A one-dimensional complex A₂BC with contact forces

The real line holds two bosons A of mass 9 and charge −1, one particle B of mass 3 and charge −1 and one particle C of mass 5 and charge 2. H = Σpᵢ²/2mᵢ + Σgᵢⱼδ(xᵢ − xⱼ) over six pairs (ħ = 1), with the charges' products g(AA) = 1, g(AB) = 1, g(AC) = −2 and g(BC) = −2. Is A₂BC stable, and where is the bottom E of its spectrum?

Decimal bounds are rounded outwards (lower ones down, upper ones up). Percentages come from the printed bounds.

A pair of reduced mass μ has the cusp exp(−κ|x|), with κ = −μg: κ(AA) = −1 × 9/2 = −9/2, κ(AB) = −1 × 9/4 = −9/4, κ(AC) = 2 × 45/14 = 45/7 and κ(BC) = 2 × 15/8 = 15/4. So AC is bound at −½ × 45/7 × 2 = −45/7 and BC is bound at −½ × 15/4 × 2 = −15/4.

Hall–Post: the internal kinetic energy is the sum of the pairs' relative ones with weights (mᵢ + mⱼ)/26, and each weight divides that pair's energy. Dropping the AA and AB repulsion leaves E ≥ −2 × (45/7)/(7/13) − (15/4)/(4/13) = −28275/784 ≥ −36.0651.

Barta: E is at least the least Hψ/ψ of any positive ψ. The product ψ of the six cusps cancels every δ, and decays in each gap at the rate a = Σκ of the pairs spanning it. With vᵢ = −∂ᵢ ln ψ/mᵢ, the six orderings up to reflection have
ordering | a | v | Hψ/ψ = −Σ½mv²
AABC | −9/28, 117/14, 465/28 | 1/28, −27/28, −11/4, 93/28 | −9/1568 − 6561/1568 − 363/32 − 43245/1568 = −33801/784
AACB | −9/28, 117/14, −3/4 | 1/28, −27/28, 51/28, −1/4 | −9/1568 − 6561/1568 − 13005/1568 − 3/32 = −9861/784
ABAC | −9/28, 24/7, 465/28 | 1/28, −5/4, −41/28, 93/28 | −9/1568 − 75/32 − 15129/1568 − 43245/1568 = −31029/784
ABCA | −9/28, 24/7, −9/28 | 1/28, −5/4, 3/4, −1/28 | −9/1568 − 75/32 − 45/32 − 9/1568 = −2949/784
ACAB | −9/28, 24/7, −3/4 | 1/28, −3/4, 13/28, −1/4 | −9/1568 − 45/32 − 1521/1568 − 3/32 = −1941/784
BAAC | −3/4, 24/7, 465/28 | 1/4, −13/28, −41/28, 93/28 | −3/32 − 1521/1568 − 15129/1568 − 43245/1568 = −30021/784
The least value, in AABC, proves E ≥ −33801/784 ≥ −43.1136. The rate between B and A₂C is −3/4, so ψ is not normalizable and is no trial state.

The v need not be a gradient. Squaring ∂ᵢ + mᵢvᵢ proves E ≥ −max Σ½mv² whenever the separation speeds of two neighbours, before and after their exchange, add up to at least −2g: −2 for AA, −2 for AB, 4 for AC and 4 for BC. The optimum rounds to this, with v reversed and negated in mirror images.
ordering | v | Σ½mv²
AABC | 0, −0.15, −2.25, 1.63 | 14.33725
AACB | −0.14, −1.14, 1.4, 1.52 | 14.302
ABAC | 0, −0.91, −0.81, 2.01 | 14.29485
ABCA | −0.63, −1.94, 0.06, 1.24 | 14.35965
ACAB | −1.26, −0.24, 1.22, 0.53 | 14.40735
BAAC | 0, −0.04, −1.04, 1.94 | 14.2834
In BAAC, for instance, BA has −0.04 − 0.91 = −0.95 with ABAC, AA has 2 × (−1) = −2 and AC has 2.98 + 1.02 = 4 with BACA. Hence E ≥ −14.40735.

For an upper bound, let the rate in a gap depend freely on the two groups that it separates: a = 5.1 for A–ABC, 1.3 for B–A₂C, 12.7 for C–A₂B, 10.5 for A₂–BC and 7.4 for AB–AC.
ordering | probability | v | Σ½mv² | contacts Σga
AABC | 0.0284 | −17/30, −0.6, −11/15, 2.54 | 20.00 | 5.1 + 10.5 − 25.4 = −9.8
AACB | 0.2779 | −17/30, −0.6, 1.84, 13/30 | 11.81 | 5.1 − 21 − 2.6 = −18.5
ABAC | 0.0404 | −17/30, −23/30, −53/90, 2.54 | 20.02 | 5.1 + 7.4 − 25.4 = −12.9
ABCA | 0.1005 | −17/30, −23/30, 0.46, 17/30 | 4.301 | 5.1 − 14.8 − 10.2 = −19.9
ACAB | 0.3944 | −17/30, −0.46, 61/90, 13/30 | 4.323 | −10.2 − 14.8 + 1.3 = −23.7
BAAC | 0.1584 | −13/30, −61/90, −53/90, 2.54 | 20.04 | 1.3 + 7.4 − 25.4 = −16.7
The unrounded entries give E ≤ −9.9627, and sums of 3, 8 and 24 such functions, with identical particles told apart and then symmetrized, give −10.4505, −10.8119 and −10.9652 (1.2 s).

Against E ≤ −10.9652, relative gaps are 229% for Hall–Post, 293% for Barta and 31% for the unrounded v, whose bound is −14.3288 (20 ms). Dropping the AA repulsion lowers that to −16.140. Dropping the AB repulsion lowers that to −17.011.

The same bound on the fragments gives thresholds of at least −12.7065 for B + A₂C, at least −9.1527 for A + ABC, −45/7 for AB + AC, −15/4 for A₂ + BC and 0 for C + A₂B. The upper bound is not below the value for B + A₂C, so stability is left open.